Finite-size gap criteria for a 4-state chain with a matrix-product ground state

On an infinite chain with the states |0⟩, |1⟩, |2⟩, |3⟩, Ω has amplitudes ⋯A(s₁)A(s₂)⋯, where
A(0) = [[2,1], [−1,−1]]
A(1) = [[1,1], [1,−2]]
A(2) = [[1,1], [1,2]]
A(3) = [[1,0], [1,1]]
In H = Σhᵢ, each h projects 2 adjacent sites on the kernel of their density matrix in Ω. Bound the bulk gap Δ.

All bounds are rounded outwards (lower ones down, upper ones up). The percentage width comes from the printed bounds, as does the percentage after “at least”, which is rounded down.

The entries of A(s₁)A(s₂) give the 2-site states that occur in Ω:
(1,1): 3|00⟩ + 3|01⟩ + 3|02⟩ + 3|03⟩ + |10⟩ + 2|11⟩ + 2|12⟩ + 2|13⟩ + |20⟩ + 2|21⟩ + 2|22⟩ + 2|23⟩ + 2|30⟩ + |31⟩ + |32⟩ + |33⟩
(1,2): |00⟩ + 4|02⟩ + |03⟩ − |11⟩ + 3|12⟩ + |13⟩ − |21⟩ + 3|22⟩ + |23⟩ + |30⟩ + |31⟩ + |32⟩
(2,1): −|00⟩ − 2|01⟩ − 2|02⟩ − 2|03⟩ + 4|10⟩ − |11⟩ − |12⟩ − |13⟩ + 3|21⟩ + 3|22⟩ + 3|23⟩ + |30⟩ + 2|31⟩ + 2|32⟩ + 2|33⟩
(2,2): |01⟩ − 3|02⟩ − |03⟩ + 3|10⟩ + 5|11⟩ − 3|12⟩ − 2|13⟩ − |20⟩ − 3|21⟩ + 5|22⟩ + 2|23⟩ − |31⟩ + 3|32⟩ + |33⟩
They span 4 of 16 dimensions. Products of length 1 span all 2×2 matrices and 2 sites have exactly 4 zero-energy states. So on any longer stretch those differ only by their end indices, and Ω is the infinite chain's only one. The range of h is the orthogonal complement, spanned by these vectors:
|01⟩ − |03⟩ + |31⟩ − |33⟩
|03⟩ − |13⟩ − |30⟩ + |31⟩
|10⟩ + |13⟩ − |20⟩ − |23⟩
|10⟩ + |13⟩ − |30⟩ − |33⟩
|13⟩ − |20⟩ − |30⟩ + |33⟩
|10⟩ + |12⟩ − |20⟩ − |22⟩ − |31⟩ + |32⟩
|20⟩ − |21⟩ − |22⟩ + |31⟩ + |32⟩ + |33⟩
|00⟩ − |01⟩ − |03⟩ − |10⟩ + |11⟩ + |20⟩ + |31⟩
|00⟩ + |01⟩ − |03⟩ + |10⟩ − |11⟩ − |31⟩ − |33⟩
|00⟩ − |01⟩ − |10⟩ − |12⟩ + |23⟩ + |30⟩ − |33⟩
|00⟩ + |02⟩ − |03⟩ + |10⟩ − |12⟩ − |32⟩ − |33⟩
|02⟩ − |10⟩ − |12⟩ − |13⟩ + |21⟩ − |23⟩ + 2|32⟩

H² is H plus anticommutators, and only those of overlapping terms can be negative. Projectors obey {h₁,h₂} ≥ −c(h₁ + h₂), where c² is the largest eigenvalue x < 1 of h₁h₂. Its distinct blocks with such an x above 0:
On the 64 states connected to |000⟩ h₁ and h₂ have ranks 48 and 48; x = 0.559
So c ≤ 0.748: H² ≥ (1 − 2c)H has coefficient −0.496 and fails.

Finite-size criteria. Let εₘ be the least nonzero level of m consecutive terms. Here ε₄ ≥ 0.1805, so for weights wⱼ the translates of (Σwⱼhⱼ)² sum to at least ε₄(Σwⱼ)²H/4, by Cauchy–Schwarz. That sum counts the products of terms n apart with weight qₙ = Σwⱼwⱼ₊ₙ. Compared with q₁H², it lacks only products of commuting terms, which are ≥ 0, and h² = h bounds its excess.
Knabe's flat weights: w = (1, 1, 1, 1), q = (4, 3, 2, 1), so 3H² + H ≥ (4²/4)·0.1805H, which is empty unless ε₄ > 1/4.
Gosset and Mozgunov's j(m + 1 − j): w = (2, 3, 3, 2), q = (26, 21, 12, 4), so 21H² + 5H ≥ (10²/4)·0.1805H, which is empty unless ε₄ > 1/5.

The transfer map E(X) = ΣA(s)XA(s)ᵀ is [[7,4,4,3], [1,−1,1,−1], [1,1,−1,−1], [4,2,2,10]] on X₁₁,X₁₂,X₂₁,X₂₂. From (x + 2)(x + 1)(x − 6)(x − 12) = 0 its top eigenvalue is λ = 12, with left eigenvector L = [[2,1], [1,2]] and right R = [[14,−1], [−1,26]]. The next in modulus is 6, so the correlation length is 1.44.

One site has density matrix [[130,117,13,16], [117,246,−78,6], [13,−78,430,202], [16,6,202,130]]/936. A single mode Σₓe^(ikx)(Oₓ − ⟨O⟩)Ω is orthogonal to Ω, so Δ is at most its energy f/S, where f and S are the Fourier sums over all x of ⟨O₀†HOₓ⟩ and of the connected Cₓ = ⟨O₀†Oₓ⟩. Cₓ and S come from unrounded values. The 9 best distinct bounds from the |s⟩⟨t|, with k the best multiple of π/2 or π/3 for each O:
O | ⟨O⟩ | C₀, C₁, C₂ | f | k | S | Δ ≤
|0⟩⟨2| | 1/72 | 0.459, 0.00889, 0.0145 | 0.662 − 0.0312 cos k | 0 | 0.529 | 1.20
|0⟩⟨3| | 2/117 | 0.139, 0.0103, 0.00621 | 0.179 − 0.0121 cos k | 0 | 0.184 | 0.908
|1⟩⟨1| | 41/156 | 0.194, 55/1521, 25/6084 | 0.224 + 0.0344 cos k | 0 | 0.287 | 0.901
|1⟩⟨2| | −1/12 | 847/1872, 7/468, 121/2808 | 0.413 − 0.0492 cos k | 0 | 0.634 | 0.574
|1⟩⟨3| | 1/156 | 0.139, 59/5408, 0.0143 | 0.1479 − 0.01683 cos k | 0 | 0.2143 | 0.612
|2⟩⟨0| | 1/72 | 719/5184, 0.00889, 0.0145 | 0.152 − 0.00580 cos k | 0 | 0.209 | 0.700
|2⟩⟨1| | −1/12 | 479/1872, 7/468, 121/2808 | 0.2626 − 0.01850 cos k | 0 | 0.4378 | 0.558
|2⟩⟨2| | 215/468 | 0.248, 0.0523, −0.0113 | 0.294 + 0.0697 cos k | π/3 | 0.317 | 1.04
|2⟩⟨3| | 101/468 | 0.0923, 0.0221, −0.00181 | 0.1164 + 0.05066 cos k | π/2 | 0.09606 | 1.22
Optimizing a plane wave of one tensor B that replaces the A's on 1, 2, 3, 4 sites (12, 48, 192, 768 parameters, 5 s) gives Δ ≤ 0.12763, 0.12757, 0.12756, 0.12755 at k = 0.

The lower bounds from each length follow, but no length makes a finite-size criterion positive. A semidefinite program also finds a γ for which H² − γH splits into positive m-term pieces and positive distant products, so Δ ≥ γ.
m | largest matrix | εₘ ≥ | unknowns in the program | γ | seconds
2 | 64 | 0.2521 | 78 | 0.1257 | 0.06
3 | 256 | 0.2083 | 1830 | 0.12693 | 5
4 | 1024 | 0.1805 | – | not run | 1

So 0.12693 ≤ Δ ≤ 0.12755, a width of 0.49% of the upper bound. The level ε₄ exceeds Δ by at least 41%.

Multiplying A(0) by t and rebuilding h gives these brackets, from γ on 3 terms and B on 3 sites:
t | correlation length | Δ
1/3 | 1.46 | 0.0673 to 0.0680
1/2 | 1.44 | 0.0875 to 0.0884
1 | 1.44 | 0.126 to 0.128
2 | 1.53 | 0.100 to 0.123
3 | 1.17 | 0.0681 to 0.176